6 repelling beads joined by 9 springs

Classical beads a to f move in a plane. Each of the springs ab, ac, af, bc, bd, be, bf, de, ef has the energy r²/2, and each of the 15 pairs of beads adds 1/r³, r being their distance. Springs can cross. Enclose the lowest energy E₀.

Bounds are rounded outwards (lower ones down, upper ones up), the best c down, and energies in other dimensions up. Gaps come from the printed bounds.

For any w > 0, 1/r³ ≥ m(w) − wr²/2 with m = (5/2)(w/3)^(3/5), and equality at w = 3/r⁵. Giving each pair a weight w leaves Σ m(w) plus a quadratic form in the positions, with the matrix Ω = L − L(w), where L is the springs' graph Laplacian and L(w) that of the weights. So Ω ⪰ 0 proves E₀ ≥ Σ m(w).

Equal weights. The degrees are 3, 5, 2, 2, 3, 3, and det(λ − L) = λ(λ − 6)(λ² − 5λ + 5)(λ² − 7λ + 11). Its lowest nonzero root, 1.382, must cover the eigenvalue 6w of L(w), so w = 0.2303 (rounded down) and E₀ ≥ 8.03.

Paths. There are 9, 6 pairs at graph distances D = 1, 2. Try w = c/D⁵. By Cauchy–Schwarz a pair's r² is at most D times the sum of r² along a shortest path, so it loads each spring there by c/D⁴, shared equally among such paths. The loads, divided by c, are
bc bd: 1 + (5/2)/16 = 1.1563
ab be: 1 + (3/2)/16 = 1.0938
af bf ef: 1 + 1/16 = 1.0625
ac de: 1 + (1/2)/16 = 1.0313
Loads up to 1 keep Ω ⪰ 0, so c ≈ 0.865. The unrounded c gives m ≈ 1.1853, 0.1482 and E₀ ≥ 11.55. Testing Ω directly allows c = 0.9054, for 11.87.

Free weights. E is convex in the Gram matrix of the beads, so its minimum in 5 dimensions is easy to find, and its unrounded distances give the best w, here rounded down.
pairs | D | r | w | m
ab be | 1 | 1.271 | 0.903 | 1.21641
ac de | 1 | 1.250 | 0.984 | 1.28075
af ef | 1 | 1.266 | 0.923 | 1.23250
bc bd | 1 | 1.303 | 0.798 | 1.12946
bf | 1 | 1.271 | 0.905 | 1.21803
ad ce | 2 | 2.574 | 0.0265 | 0.14642
ae | 2 | 2.196 | 0.0587 | 0.23597
cd | 2 | 2.305 | 0.046 | 0.20386
cf df | 2 | 2.204 | 0.0577 | 0.23355
Ω has the diagonal 0.105, 0.693, 0.088, 0.088, 0.105, 0.134, and exact elimination finds only the positive pivots 0.105, 0.603, 0.007, 0.003, 0.003. So E₀ ≥ 12.1360. Weights of 14 digits (<0.01 s) give 12.141286, and with the best of 150 descents in 2D,
12.141286 ≤ E₀ ≤ 12.141287.

Relative to the upper bound, the gap is 34% with equal weights, 4.9% with paths, 2.2% with the best c and under 0.0001% with free weights. The relaxed optimum spans 2 dimensions (numerically), with Σx² = 5.07, 2.88 along its principal axes. In 1D the best found is 18.032.